A rank-one comparison for the transverse-field Ising model on a graph of five sites and five bonds

Each site has a spin ½ with Pauli matrices X, Y, Z, and a string is a product of these. Enclose the lowest eigenvalue E₀ of
  (a) H = Z₁Z₂ + Z₁Z₃ + Z₂Z₃ + 2Z₃Z₄ + 2Z₄Z₅ − 3X₁ − 3X₂ − 3X₃ − 2X₄ − 2X₅
  (b) H = −Z₁Z₂ − Z₁Z₃ − Z₂Z₃ − Z₃Z₄ − 2Z₄Z₅ − 2X₁ − 3X₂ − 2X₃ − 3X₄ − 2X₅
  (c) H = −2Z₁Z₂ − Z₁Z₃ − Z₂Z₃ − 2Z₃Z₄ − 2Z₄Z₅ − 3X₁ − 3X₂ − 3X₃ − 3X₄ − 2X₅

Bounds, including intermediate ones, are rounded outwards (lower ones down, upper ones up). Percentages come from the rounded numbers as printed.

(a) Write H = T + V, with T the field. Flipping all spins changes neither. In the Z basis and in binary order from all up, with the first spin kept up, V = 7, 3, −1, 3, −1, −5, −1, 3, 3, −1, −5, −1, −1, −5, −1, 3. Adding the two minima gives E₀ ≥ −13 − 5 = −18.

By Perron–Frobenius the ground state is even under that flip, and an even excitation of T's ground state φ reverses at least two X's. In the even sector, T's lowest level is −13 and its next is Δ = 2(2 + 2) = 8 higher, so there T ≥ −5 − 8|φ⟩⟨φ|. With D = V + 9.33, this gives H + 14.33 ≥ D − Δ|φ⟩⟨φ|. As D is positive, the right side is nonnegative just when ⟨φ|D⁻¹|φ⟩ ≤ 1/Δ, and φ weights all configurations equally. Counting equal values of V together, 16⟨φ|D⁻¹|φ⟩ is
  3/4.33 + 7/8.33 + 5/12.33 + 1/16.33 ≤ 2.0000 ≤ 16/8,
which proves E₀ ≥ −14.33.

For an upper bound, take these blocks side by side (unnormalized, with Z = 1 on ↑):
  5|↑↑⟩ + 6|↑↓⟩ + 6|↓↑⟩ + 5|↓↓⟩ on sites 1 and 2, with ⟨X₁⟩ = ⟨X₂⟩ = 60/61, ⟨Z₁⟩ = ⟨Z₂⟩ = 0, ⟨Z₁Z₂⟩ = −11/61
  2|↑↑↑⟩ + 3|↑↑↓⟩ + 5|↑↓↑⟩ + 3|↑↓↓⟩ + 3|↓↑↑⟩ + 5|↓↑↓⟩ + 3|↓↓↑⟩ + 2|↓↓↓⟩ on sites 3, 4 and 5, with ⟨X₃⟩ = ⟨X₅⟩ = 42/47, ⟨Z₃⟩ = 0, ⟨X₄⟩ = 38/47, ⟨Z₃Z₄⟩ = ⟨Z₄Z₅⟩ = −21/47
A term's mean is the product of its parts' means in the blocks. This gives ⟨H⟩ = −11/61 + 2·(−21/47) + 2·(−21/47) − 3·(60/61) − 3·(60/61) − 3·(42/47) − 2·(38/47) − 2·(42/47) ≤ −13.9543.

Hence −14.33 ≤ E₀ ≤ −13.9543, a gap of 39% of the trial energy's depth below the lowest level of the field alone (at −13). Numerically (uncertified) E₀ ≈ −14.1060, so the lower bound has 60% of the slack.

(b) Now V = −6, −2, 0, −4, 0, 4, 2, −2, −2, 2, 4, 0, 0, 4, 2, −2. Adding the two minima gives E₀ ≥ −12 − 6 = −18.

In the even sector, T's lowest level is −12 and its next is Δ = 2(2 + 2) = 8 higher, so there T ≥ −4 − 8|φ⟩⟨φ|. With D = V + 9.17, this gives H + 13.17 ≥ D − Δ|φ⟩⟨φ|. Then 16⟨φ|D⁻¹|φ⟩ is
  1/3.17 + 1/5.17 + 4/7.17 + 4/9.17 + 3/11.17 + 3/13.17 ≤ 1.9994 ≤ 16/8,
which proves E₀ ≥ −13.17.

For an upper bound, take these blocks side by side:
  3|↑↑↑⟩ + 2|↑↑↓⟩ + 2|↑↓↑⟩ + 2|↑↓↓⟩ + 2|↓↑↑⟩ + 2|↓↑↓⟩ + 2|↓↓↑⟩ + 3|↓↓↓⟩ on sites 1, 2 and 3, with ⟨X₁⟩ = ⟨X₂⟩ = ⟨X₃⟩ = 20/21, ⟨Z₃⟩ = 0, ⟨Z₁Z₂⟩ = ⟨Z₁Z₃⟩ = ⟨Z₂Z₃⟩ = 5/21
  3|↑↑⟩ + 2|↑↓⟩ + 2|↓↑⟩ + 3|↓↓⟩ on sites 4 and 5, with ⟨X₄⟩ = ⟨X₅⟩ = 12/13, ⟨Z₄⟩ = 0, ⟨Z₄Z₅⟩ = 5/13
This gives ⟨H⟩ = −5/21 − 5/21 − 5/21 − 2·(5/13) − 2·(20/21) − 3·(20/21) − 2·(20/21) − 3·(12/13) − 2·(12/13) = −3485/273 ≤ −12.7655.

Hence −13.17 ≤ E₀ ≤ −12.7655, a gap of 53% of the trial energy's depth below the lowest level of the field alone (at −12). Numerically E₀ ≈ −12.8944, so the lower bound has 68% of the slack.

(c) Now V = −8, −4, 0, −4, 0, 4, 0, −4, −2, 2, 6, 2, 2, 6, 2, −2. Adding the two minima gives E₀ ≥ −14 − 8 = −22.

In the even sector, T's lowest level is −14 and its next is Δ = 2(2 + 3) = 10 higher, so there T ≥ −4 − 10|φ⟩⟨φ|. With D = V + 11.66, this gives H + 15.66 ≥ D − Δ|φ⟩⟨φ|. Then 16⟨φ|D⁻¹|φ⟩ is
  1/3.66 + 3/7.66 + 2/9.66 + 3/11.66 + 4/13.66 + 1/15.66 + 2/17.66 ≤ 1.5992 ≤ 16/10,
which proves E₀ ≥ −15.66.

For an upper bound, take these blocks side by side:
  4|↑↑⟩ + 3|↑↓⟩ + 3|↓↑⟩ + 4|↓↓⟩ on sites 1 and 2, with ⟨X₁⟩ = ⟨X₂⟩ = 24/25, ⟨Z₁⟩ = ⟨Z₂⟩ = 0, ⟨Z₁Z₂⟩ = 7/25
  6|↑↑↑⟩ + 4|↑↑↓⟩ + 3|↑↓↑⟩ + 4|↑↓↓⟩ + 4|↓↑↑⟩ + 3|↓↑↓⟩ + 4|↓↓↑⟩ + 6|↓↓↓⟩ on sites 3, 4 and 5, with ⟨X₃⟩ = ⟨X₅⟩ = 72/77, ⟨Z₃⟩ = 0, ⟨X₄⟩ = 68/77, ⟨Z₃Z₄⟩ = ⟨Z₄Z₅⟩ = 27/77
This gives ⟨H⟩ = −2·(7/25) − 2·(27/77) − 2·(27/77) − 3·(24/25) − 3·(24/25) − 3·(72/77) − 3·(68/77) − 2·(72/77) = −4138/275 ≤ −15.0472.

Hence −15.66 ≤ E₀ ≤ −15.0472, a gap of 59% of the trial energy's depth below the lowest level of the field alone (at −14). Numerically E₀ ≈ −15.3303, so the lower bound has 54% of the slack.